18 + 2 unequal charges on the sphere S² with the logarithmic repulsion −ln r

20 classical particles lie on the unit sphere in ℝ³: 18 of kind A with charge q = 1 and 2 of kind B with charge q = 3. A pair at chord distance r has the energy qq′ times −ln r. Enclose the lowest total energy E₀.

Bounds are rounded outwards (lower ones down, upper ones up). Unless stated otherwise, gaps come from the printed bounds.

With t = x·y = 1 − r²/2, two unit charges have f(t) = −½ ln(2 − 2t). The zonal polynomials of S² are P₁ = t, P₂ = (3t² − 1)/2, P₃ = (5t³ − 3t)/2, P₄ = (35t⁴ − 30t² + 3)/8, … By the addition theorem, Σ_ij z_i z_j P_k(t_ij) ≥ 0 for any weights z.

First take z = q. Then any h = Σ c_k P_k ≤ f with c₁, c₂, … ≥ 0 gives E₀ ≥ [576c₀ − 36h(1)]/2, as Σq = 24 and Σq² = 36. That is the Delsarte–Yudin problem for M = 16 equal particles. If their low multipoles vanished, a particle's partners would have Σ t^j = M⟨t^j⟩ − 1, with the uniform average ⟨t^j⟩, that is −1, 4.3333, −1, 2.2, −1, 1.2857, … The best h of degree m touches f at the nodes t of their Gauss or Radau rule, with weights w, and proves 18 Σ w f. The table uses the unrounded t and w.
m | t (w) | f(t) | lower bound
1 | −1/15 (15) | −0.3788 | −102.3
2 | −1 (3.69), 5/21 (11.31) | −0.6931, −0.2106 | −88.94
3 | −0.617 (7.27), 0.450 (7.73) | −0.5868, −0.04742 | −83.35
4 | −1 (1.56), −0.374 (7.29), 0.534 (6.15) | −0.6931, −0.5056, 0.03555 | −81.86
5 | −0.823 (3.53), −0.181 (6.21), 0.575 (5.26) | −0.6468, −0.4298, 0.08163 | −81.39

A single h touches f at the same t for all pairs, whatever their charges. Instead give pairs of the kinds a and b their own h_ab = c_ab + Σ G_k[a, b] P_k ≤ f. If the matrices G_k are positive semidefinite, each multipole term T_k = ½ Σ_ij q_i q_j G_k[a_i, a_j] P_k(t_ij) is nonnegative, and E is a constant plus Σ_pairs qq′(f − h_ab) + Σ T_k. A certificate of degree 4, checked in interval arithmetic, is
h_AA = −0.23115 + 0.656 P₁ + 0.2764 P₂ + 0.1249 P₃ + 0.0424 P₄
h_AB = −0.24295 + 0.6144 P₁ + 0.2241 P₂ + 0.0771 P₃ + 0.0172 P₄
h_BB = −0.25875 + 0.5755 P₁ + 0.1817 P₂ + 0.0476 P₃ + 0.007 P₄
The G_k pass an exact positivity test, with determinants 4.1×10⁻⁵, 1.1×10⁻⁶, 8.3×10⁻⁷, 9.6×10⁻⁷. The constant is qq′c_ab for each pair, less ½q² Σ_k G_k[a, a] for each particle:
E₀ ≥ 153 × (−0.23115) + 108 × (−0.24295) + 9 × (−0.25875) − 9 × 1.0997 − 9 × 0.8118 = −81.1368.

Semidefinite programs give the best certificates. The middle columns are the dual optimum's nearest shell with at least 0.05 partners, as t (partners), and are uncertified.
degree | A around A | A around B | B around B | lower bound | seconds
1 | −0.021 (17) | −0.118 (18) | −0.224 (1) | −102.1 | 0.08
2 | 0.301 (12.96) | 0.159 (13.13) | −0.005 (1) | −88.61 | 0.1
4 | 0.626 (6.73) | 0.373 (8.85) | 0.127 (0.44) | −81.12 | 0.2
5 | 0.684 (5.36) | 0.396 (8.55) | 0.096 (0.4) | −80.387 | 0.2
7 | 0.711 (4.55) | 0.472 (6.29) | 0.189 (0.5) | −80.0272 | 0.3
12 | 0.712 (4.4) | 0.473 (7) | −0.458 (1) | −80.0217 | 0.5
20 | 0.712 (4.38) | 0.475 (6.94) | −0.452 (1) | −80.0191 | 1.0

The best of 800 numerical descents (point group C2v) has its nearest pairs in these ranges (up to four in a row).
pairs | t (partners) | energy of all such pairs
A around A | 0.77 to 0.67 (4.33), 0.49 (0.22), 0.26 to −0.02 (5.11), −0.1 (0.44) | −39.99157
A around B | 0.49 to 0.44 (7), −0.1 (2), −0.17 to −0.2 (4), −0.72 to −0.75 (4) | −35.27938
B around B | −0.43 (1) | −4.72086
So −80.0191 ≤ E₀ ≤ −79.9918. Relative to the correlation energy (the 27.84 saved over random positions), the gap is 5.0% with a single h of degree 5, and with matrices 79% at degree 1, 31% at 2, 4.1% at 4, 1.4% at 5, 0.13% at 7, 0.11% at 12 and 0.098% at 20.

From unrounded values, the last gap comes from f − h on AA pairs (53%), T₁₃ (7%), f − h on AB pairs (7%), T₁₁ (6%) and other terms, each no larger (27% in all). In the degree-20 certificate, the top eigenvectors of G₁, G₂, …, times the charges, weight a B 2.74, 2.23, 1.54, 0.7, −0.18, −1.05 times as much as an A, against the charge ratio 3.